Ground state of 12 particles with the Coulomb repulsion 1/r on a sphere under gravity

12 identical classical particles lie on the sphere ρ² + z² = 1, each with the energy U = 5(1 + z) (ρ is the distance from the z axis). Each of the 66 pairs adds v = 1/r, with r the straight-line distance. Enclose the lowest energy E₀ over all configurations.

Bounds are rounded outwards (lower ones down, upper ones up). Gaps come from the printed bounds, and shares of the gap are rounded so that they add up.

The tangent in r² at r = 1.48 gives v ≥ 1.0135 − 0.15424r² (rounded outwards). All points lie in a ball of squared radius 1, so Σ_pairs r² ≤ 144, while U ≥ 0, and E₀ ≥ 44.6.

The best of 600 numerical descents (point group Cs), with its particles grouped by place on the meridian, and with distances and energies from the unrounded positions:
particles | ρ | z | azimuths φ (°) | nearest r | ΣU | Σv within
6 | 0.94 to 0.97 | −0.34 to −0.24 | 0 79 142 195 244 297 | 0.68 to 0.72 | 20.9795 | 11.7429
1 | 0.761 | −0.649 | 40 | 0.687 | 1.7542 | 0
4 | 0.53 to 0.64 | −0.85 to −0.76 | 107 180 260 332 | 0.64 to 0.67 | 3.8518 | 6.9013
1 | 0.162 | −0.987 | 40 | 0.64 | 0.0663 | 0
Pairs between rows add 5.3303 (1 with 2), 22.7323 (1 with 3), 5.0156 (1 with 4), 4.1532 (2 with 3), 1.4557 (2 with 4), 6.0946 (3 with 4). The total, verified and rounded up, gives E₀ ≤ 90.078.

Let K(x, x′) = Σ_m K_m(s, s′) cos m(φ − φ′), s being the place on the meridian. If each K_m is a positive semidefinite form in a few functions of s, then Σ_ij K, with i = j included, is a sum of squares. Subtracting it and sharing the one-body terms among the pairs gives E₀ ≥ 66 min [v − 2K(x, x′) + W(x) + W(x′)] with W = [U − K(x, x)]/11. With functions adapted to the trial configuration above, a semidefinite program picks K at sampled positions, and the minimum is then bounded rigorously on small cells that cover all positions. Its dual, the relaxed optimum, is a pair distribution that no configuration need have. The table gives its (uncertified) particle count and mean z in zones cut midway between the rows above, omitting zones with under 0.01 and merging neighbours whose means nearly coincide. Gaps are relative to 12a|v′(a)| = 17.6, with a = 0.683 the median nearest distance.
functions for m = 0, 1, … | relaxed optimum | lower bound | gap | seconds
4 1 1 | 3.17 at −0.13, 0.14 at −0.65, 8.62 at −0.82, 0.07 at −0.97 | 81.60 | 48% | 4.1
5 3 1 1 | 2.27 at 0.01, 9.7 at −0.75, 0.03 at −0.97 | 86.05 | 23% | 4.3
7 5 3 2 1 1 | 4.63 at −0.27, 3.01 at −0.59, 3.88 at −0.85, 0.48 at −0.98 | 89.465 | 3.5% | 5.3
9 7 6 5 4 2 1 1 | 6.3 at −0.31, 0.02 at −0.62, 4.8 at −0.8, 0.88 at −0.99 | 89.976 | 0.58% | 6.8
12 10 9 8 7 6 5 3 2 1 1 | 5.91 at −0.3, 0.42 at −0.54, 4.76 at −0.8, 0.91 at −1 | 90.020 | 0.33% | 10

A harmonic costs nothing on a thin ring where its own sum vanishes. On the trial's largest row, the unrounded angles give Σ_ij cos m(φ − φ′) = 0.49, 0.02, 0.09, 0.77, 6.48, 11.09, 17.96, 0.55, 2.53, 3.85 for m = 1 to 10. Of the best kernel's gap of 0.058 (with shares from unrounded values), 27% is the trial's Σ_ij K, led by m = 5 (7%), m = 7 (5%) and m = 1 (5%). Passing from sampled positions to whole cells loses 33%, and the rest is pairs above the minimum.

The number n of particles with z > cos(3π/4) ≈ −0.707 is 7 in the trial and 6.33 in the best kernel's relaxed optimum. Once n is fixed, pairs with two, one or no particles there can have separate minima. For n = 7 a new kernel gives 21 × 1.364326 + 35 × 1.364025 + 10 × 1.363496 ≥ 90.026. One more kernel is made for n = 0 to 6 together and one for n = 8 to 12 together (23 s in all), and each n takes the best bound from any kernel, the earlier ones included:
n | E, at least
0 to 3 | 90.086
4 | 90.067
5 | 90.048
6 | 90.031
7 | 90.026
8 | 90.030
9 | 90.039
10 | 90.050
11 | 90.061
12 | 90.070
Bounds above 90.078 rule out all but n = 4 to 12 for a ground state. In all, 90.026 ≤ E₀ ≤ 90.078, a gap of 0.30% against the tangent's 258%.